The quadrupole moment Θ_zz of quintet FeH₂ from energy bounds alone

FeH₂ is linear, in the order H–Fe–H along z. It has Fe–H = 1.66 Å. Ĥ is the Coulomb Hamiltonian of 10 electrons (18 more are frozen) in 8 orbitals: 1δg³ 4σg² 3σu² 1πg² 5σg¹ of Hartree–Fock (ROHF) in def2-TZVP, and the virtual combination with the largest summed exchange integrals with them. Its rounded integrals define a finite-basis problem, not the continuum one. Energies are in mEh, with totals counted from E(ROHF) = −1263.555 Eh. The spin-averaged Fock levels are 1δg −562/−161, 4σg −467 (59% on H), 3σu −379 (100% on H), 1πg −186 (100% on Fe), 5σg −183 (99% on Fe) and 6σg 2393. Percentages are uncertified weights of orbitals on sets of like atoms and, below, of vectors in excitations i → a of the ROHF determinant (only the largest are listed).

ψ is the lowest of 40 ⁵Ag states (in D₂h), and A is the quadrupole moment Θ_zz, ½Σq(3z² − r²) over all charges q, about the centre of nuclear charge (in ea₀²). Operators are projected on these states. Enclose ⟨A⟩ in ψ from the concavity of the lowest energy of Ĥ + λA, using a sharp floor under the second level and these trial states, found anew at each λ in fixed orbitals: Ritz vectors in the Hartree–Fock determinant's Krylov spaces. Bounds are rounded outwards. Widths are taken from the printed bounds; other table entries, intermediate steps and diagnostics use unrounded values.

As exceptions, the worked example's bounds on ⟨A⟩, its δ, each λ* and ratios quoted in the text come from the printed numbers. The Ritz bound U is rounded up, and Temple's L down.

Shell by shell, ROHF gives 19.686 (nuclei and frozen electrons) + 3×0.450 (1δg) − 2×6.242 (4σg) − 2×8.522 (3σu) − 2×0.210 (1πg) − 0.029 (5σg) ≈ −8.94. A's spectrum lies between A₋ = −10.9 and A₊ = 14.5. With ψ as a trial state, the lowest ⁵Ag level of Ĥ + λ(A + 8.9) obeys E₀(λ) ≤ E₀(0) + λ(⟨A⟩ + 8.9). So ⟨A⟩ is enclosed by a Ritz bound U ≥ E₀(0) and Temple's L = E − σ²/(β − E) ≤ E₀(±λ), where E and σ are a trial state's mean energy and spread. β is the second level (at λ = 0, 99.7% 1δg → 5σg) rounded down, and is proved by an untimed Cholesky factorization after lifting the lowest state. λ is in mEh per ea₀².

Krylov 6 (6 functions) has U = −1.620. At λ = 10, L = −2.0173 − 1.9769²/(13 + 2.0173) ≈ −2.278, so ⟨A⟩ ≥ −8.9 + (−2.278 + 1.620)/10 ≈ −8.97. At λ = −10, L = −1.6003 − 3.3092²/(22 + 1.6003) ≈ −2.065, so ⟨A⟩ ≤ −8.9 + (−1.620 + 2.065)/10 ≈ −8.85.
λ | E | σ | β | L | ⟨A⟩
−20 | −2.020 | 3.75 | 25 | −2.542 | ≤ −8.85
−10 | −1.600 | 3.31 | 22 | −2.065 | ≤ −8.85
−5 | −1.560 | 3.07 | 20 | −1.997 | ≤ −8.82
−2 | −1.585 | 2.89 | 18 | −2.011 | ≤ −8.70
0 | −1.620 | 2.75 | 17 | −2.027 | –
2 | −1.671 | 2.59 | 17 | −2.032 | ≥ −9.11
5 | −1.775 | 2.34 | 15 | −2.103 | ≥ −9.00
10 | −2.017 | 1.98 | 13 | −2.278 | ≥ −8.97
20 | −2.751 | 1.86 | 8 | −3.072 | ≥ −8.98

Summed over excited states, the uncertified curvature −E₀″(0) is χ = 2×0.281²/341 (98% 4σg → 5σg) + 2×0.765²/2330 (60% 1δg² → 5σg 6σg) + 2×1.15²/2484 (89% 4σg → 6σg) + 2×0.862²/2801 (94% 4σg → 6σg) + … ≈ 0.00375. If the uncertainty δ = U − L(0) = 0.407 and χ stayed constant, ±λ would give a width of 2δ/λ + χλ, which is least, 0.11, at λ* = √(0.814/0.00375) ≈ 15. Of the actual 0.12, rounding aside, about 65% comes from the errors of L, 34% from curvature and the rest from the error of U.

For each trial space, trying round λ in a range set by λ*, the excitation gap and A's spread, and with the width in units of 0.0177, the distance from ROHF's −8.9393 to the uncertified true −8.9216:
trial | dimension | ms each | δ | λ* | best λ tried | lower | upper | width
ROHF | 1 | <0.1 | 320 | 410 | ±20 | A₋ | 6 | 950
Krylov 2 | 2 | 0.1 | 30 | 130 | ±20 | A₋ | −6.7 | 240
Krylov 4 | 4 | 0.2 | 3.1 | 41 | ±20 | −9.00 | −8.42 | 33
Krylov 6 | 6 | 0.2 | 0.41 | 15 | ±10 | −8.97 | −8.85 | 6.8
Krylov 8 | 8 | 0.3 | 0.00071 | 0.62 | ±0.5 | −8.9239 | −8.9192 | 0.27

From Krylov 6 to Krylov 8, δ shrinks 580-fold and the width 26-fold. The ROHF value, −8.93935, is first excluded by Krylov 8, and that proves that correlation in this space raises ⟨A⟩ by 0.0154 to 0.0202 ea₀². ⟨A⟩ is negative, as Krylov 2 is the first to prove.

Varying Fe–H, with new orbitals but λ kept near its best value above, Krylov 8 gives:
Fe–H | ROHF value | β − U | δ | λ | lower | upper
1.50 Å | −8.081 | 14 | 0.0015 | ±1 | −8.0577 | −8.0501
1.66 Å | −8.939 | 19 | 0.00071 | ±0.5 | −8.9239 | −8.9192
1.80 Å | −9.84 | 21 | 0.00047 | ±0.5 | −9.8288 | −9.8253

So ⟨A⟩ falls at each step from 1.50 Å to 1.80 Å.